A contact force in a cubic potential

(a) A particle on the line has H = −d²/dx² + (1/2)δ(x) + V with V = |x|³/4 (ħ²/2m = 1). Enclose its lowest energy E₀.
(b) As in (a), with H = −d²/dx² + δ(x) + V.
(c) As in (a), with H = −d²/dx² + 2δ(x) + V.

Bounds are rounded outwards (lower ones down, upper ones up). Gaps and percentages come from the rounded numbers as printed.

(a) The ground state is even, so work on x > 0. The energy is ∫(ψ′² + Vψ²) + (1/4)ψ(0)². Completing the square with any W gives ∫((ψ′ + Wψ)² + Uψ²), with U = V + W′ − W², plus a boundary term. The boundary term is (W(0) + 1/4)ψ(0)², so W(0) = −1/4 gives E₀ ≥ inf U.

With W = ax − 1/4, inf U is largest near a = 0.794. For W = 4x/5 − 1/4, U = x³/4 + 4/5 − (16x²/25 − 2x/5 + 1/16), and
  U − 18/25 = x³/4 − 16x²/25 + 2x/5 + 7/400 = (x − 13/10)²(x/4 + 1/100) + 7x/2000 + 3/5000 ≥ 0
so E₀ ≥ 18/25 = 0.72.

Upper bound. In this form of the energy a trial state needs no condition at 0. Take ψ = (1 + 5x/2)φ with φ = e^(−3x/2), so that ψ′/φ = 1 − 15x/4. Averaging over the normalized φ², ⟨xⁿ⁺¹⟩/⟨xⁿ⟩ = (n + 1)/3, so ⟨x⟩ = 1/3, ⟨x²⟩ = 2/9, ⟨x³⟩ = 2/9, ⟨x⁴⟩ = 8/27 and ⟨x⁵⟩ = 40/81. Then
  norm = ⟨25x²/4 + 5x + 1⟩ = 25/18 + 5/3 + 1 = 73/18
  kinetic = ⟨225x²/16 − 15x/2 + 1⟩ = 25/8 − 5/2 + 1 = 13/8
  potential = ⟨25x⁵/16 + 5x⁴/4 + x³/4⟩ = 125/162 + 10/27 + 1/18 = 97/81
Also ψ(0)²/∫φ² = 3, so E₀ ≤ (13/8 + 97/81 + 3/4)/(73/18) = 2315/2628 < 0.881.

Take ψ = (1 + 2x + 3x²)φ with φ = e^(−2x), so that ψ′/φ = 2x − 6x². Averaging over the normalized φ², ⟨xⁿ⁺¹⟩/⟨xⁿ⟩ = (n + 1)/4, so ⟨x⟩ = 1/4, ⟨x²⟩ = 1/8, ⟨x³⟩ = 3/32, ⟨x⁴⟩ = 3/32, ⟨x⁵⟩ = 15/128, ⟨x⁶⟩ = 45/256 and ⟨x⁷⟩ = 315/1024. Then
  norm = ⟨9x⁴ + 12x³ + 10x² + 4x + 1⟩ = 27/32 + 9/8 + 5/4 + 1 + 1 = 167/32
  kinetic = ⟨36x⁴ − 24x³ + 4x²⟩ = 27/8 − 9/4 + 1/2 = 13/8
  potential = ⟨9x⁷/4 + 3x⁶ + 5x⁵/2 + x⁴ + x³/4⟩ = 2835/4096 + 135/256 + 75/256 + 3/32 + 3/128 = 6675/4096
Also ψ(0)²/∫φ² = 4, so E₀ ≤ (13/8 + 6675/4096 + 1)/(167/32) = 17427/21376 < 0.816.

So 0.720 ≤ E₀ ≤ 0.816, a gap of 12% of the zero-point energy. Numerically (uncertified) E₀ ≈ 0.7910. On the same scale the lower bound misses it by 9.0%, and the upper bounds 0.881 and 0.816 by 11% and 3.2%.

(b) The energy is ∫(ψ′² + Vψ²) + (1/2)ψ(0)². The boundary term is (W(0) + 1/2)ψ(0)², so W(0) = −1/2 gives E₀ ≥ inf U.

With W = ax − 1/2, inf U is largest near a = 1.00. For W = x − 1/2, U = x³/4 + 1 − (x² − x + 1/4), and
  U − 3/4 = x³/4 − x² + x = (1/4)x(x − 2)² ≥ 0
so E₀ ≥ 3/4 = 0.75.

With W = ax/(x + 5) − 1/2, inf U is largest near a = 5.42. For W = 16x/(3(x + 5)) − 1/2, U = x³/4 + 80/(3(x + 5)²) − (29x − 15)²/(36(x + 5)²), and
  (x + 5)²(U − 49/60) = x⁵/4 + 5x⁴/2 + 25x³/4 − 1088x²/45 + 16x = x(x − 1)²(x²/4 + 3x + 8) + 4x(x − 7/5)² + x²/45 + 4x/25 ≥ 0
so E₀ ≥ 49/60 > 0.816.

Upper bound. Take ψ = (1 + 5x/2)φ with φ = e^(−3x/2), so that ψ′/φ = 1 − 15x/4. Averaging over the normalized φ², ⟨xⁿ⁺¹⟩/⟨xⁿ⟩ = (n + 1)/3, so ⟨x⟩ = 1/3, ⟨x²⟩ = 2/9, ⟨x³⟩ = 2/9, ⟨x⁴⟩ = 8/27 and ⟨x⁵⟩ = 40/81. Then
  norm = ⟨25x²/4 + 5x + 1⟩ = 25/18 + 5/3 + 1 = 73/18
  kinetic = ⟨225x²/16 − 15x/2 + 1⟩ = 25/8 − 5/2 + 1 = 13/8
  potential = ⟨25x⁵/16 + 5x⁴/4 + x³/4⟩ = 125/162 + 10/27 + 1/18 = 97/81
Also ψ(0)²/∫φ² = 3, so E₀ ≤ (13/8 + 97/81 + 3/2)/(73/18) = 2801/2628 < 1.066.

Take ψ = (1 + 2x + 4x²)φ with φ = e^(−2x), so that ψ′/φ = 4x − 8x². Averaging over the normalized φ², ⟨xⁿ⁺¹⟩/⟨xⁿ⟩ = (n + 1)/4, so ⟨x⟩ = 1/4, ⟨x²⟩ = 1/8, ⟨x³⟩ = 3/32, ⟨x⁴⟩ = 3/32, ⟨x⁵⟩ = 15/128, ⟨x⁶⟩ = 45/256 and ⟨x⁷⟩ = 315/1024. Then
  norm = ⟨16x⁴ + 16x³ + 12x² + 4x + 1⟩ = 3/2 + 3/2 + 3/2 + 1 + 1 = 13/2
  kinetic = ⟨64x⁴ − 64x³ + 16x²⟩ = 6 − 6 + 2 = 2
  potential = ⟨4x⁷ + 4x⁶ + 3x⁵ + x⁴ + x³/4⟩ = 315/256 + 45/64 + 45/128 + 3/32 + 3/128 = 615/256
Also ψ(0)²/∫φ² = 4, so E₀ ≤ (2 + 615/256 + 2)/(13/2) = 1639/1664 < 0.985.

So 0.816 ≤ E₀ ≤ 0.985, a gap of 18% of the zero-point energy. Numerically (uncertified) E₀ ≈ 0.9525. On the same scale the lower bounds 0.750 and 0.816 miss it by 21% and 14%, and the upper bounds 1.066 and 0.985 by 12% and 3.4%.

(c) The energy is ∫(ψ′² + Vψ²) + ψ(0)². The boundary term is (W(0) + 1)ψ(0)², so W(0) = −1 gives E₀ ≥ inf U.

With W = ax − 1, inf U is largest near a = 1.26. For W = 5x/4 − 1, U = x³/4 + 5/4 − (25x²/16 − 5x/2 + 1), and
  U − 1/4 = x³/4 − 25x²/16 + 5x/2 = (1/4)x(x − 25/8)² + 15x/256 ≥ 0
so E₀ ≥ 1/4 = 0.25.

With W = ax/(x + 2) − 1, inf U is largest near a = 3.94. For W = 4x/(x + 2) − 1, U = x³/4 + 8/(x + 2)² − (3x − 2)²/(x + 2)², and
  (x + 2)²(U − 14/15) = x⁵/4 + x⁴ + x³ − 149x²/15 + 124x/15 + 4/15 = x(x − 4/3)²(x²/4 + 5x/3 + 5) + (49/135)(x − 6/7)² + 2x²/27 ≥ 0
so E₀ ≥ 14/15 > 0.933.

Upper bound. Take ψ = (1 + 7x/2)φ with φ = e^(−3x/2), so that ψ′/φ = 2 − 21x/4. Averaging over the normalized φ², ⟨xⁿ⁺¹⟩/⟨xⁿ⟩ = (n + 1)/3, so ⟨x⟩ = 1/3, ⟨x²⟩ = 2/9, ⟨x³⟩ = 2/9, ⟨x⁴⟩ = 8/27 and ⟨x⁵⟩ = 40/81. Then
  norm = ⟨49x²/4 + 7x + 1⟩ = 49/18 + 7/3 + 1 = 109/18
  kinetic = ⟨441x²/16 − 21x + 4⟩ = 49/8 − 7 + 4 = 25/8
  potential = ⟨49x⁵/16 + 7x⁴/4 + x³/4⟩ = 245/162 + 14/27 + 1/18 = 169/81
Also ψ(0)²/∫φ² = 3, so E₀ ≤ (25/8 + 169/81 + 3)/(109/18) = 5321/3924 < 1.357.

Take ψ = (1 + 3x + 6x²)φ with φ = e^(−2x), so that ψ′/φ = −12x² + 6x + 1. Averaging over the normalized φ², ⟨xⁿ⁺¹⟩/⟨xⁿ⟩ = (n + 1)/4, so ⟨x⟩ = 1/4, ⟨x²⟩ = 1/8, ⟨x³⟩ = 3/32, ⟨x⁴⟩ = 3/32, ⟨x⁵⟩ = 15/128, ⟨x⁶⟩ = 45/256 and ⟨x⁷⟩ = 315/1024. Then
  norm = ⟨36x⁴ + 36x³ + 21x² + 6x + 1⟩ = 27/8 + 27/8 + 21/8 + 3/2 + 1 = 95/8
  kinetic = ⟨144x⁴ − 144x³ + 12x² + 12x + 1⟩ = 27/2 − 27/2 + 3/2 + 3 + 1 = 11/2
  potential = ⟨9x⁷ + 9x⁶ + 21x⁵/4 + 3x⁴/2 + x³/4⟩ = 2835/1024 + 405/256 + 315/512 + 9/64 + 3/128 = 5253/1024
Also ψ(0)²/∫φ² = 4, so E₀ ≤ (11/2 + 5253/1024 + 4)/(95/8) = 14981/12160 < 1.232.

So 0.933 ≤ E₀ ≤ 1.232, a gap of 25% of the zero-point energy. Numerically (uncertified) E₀ ≈ 1.1859. On the same scale the lower bounds 0.250 and 0.933 miss it by 79% and 21%, and the upper bounds 1.357 and 1.232 by 14% and 3.9%.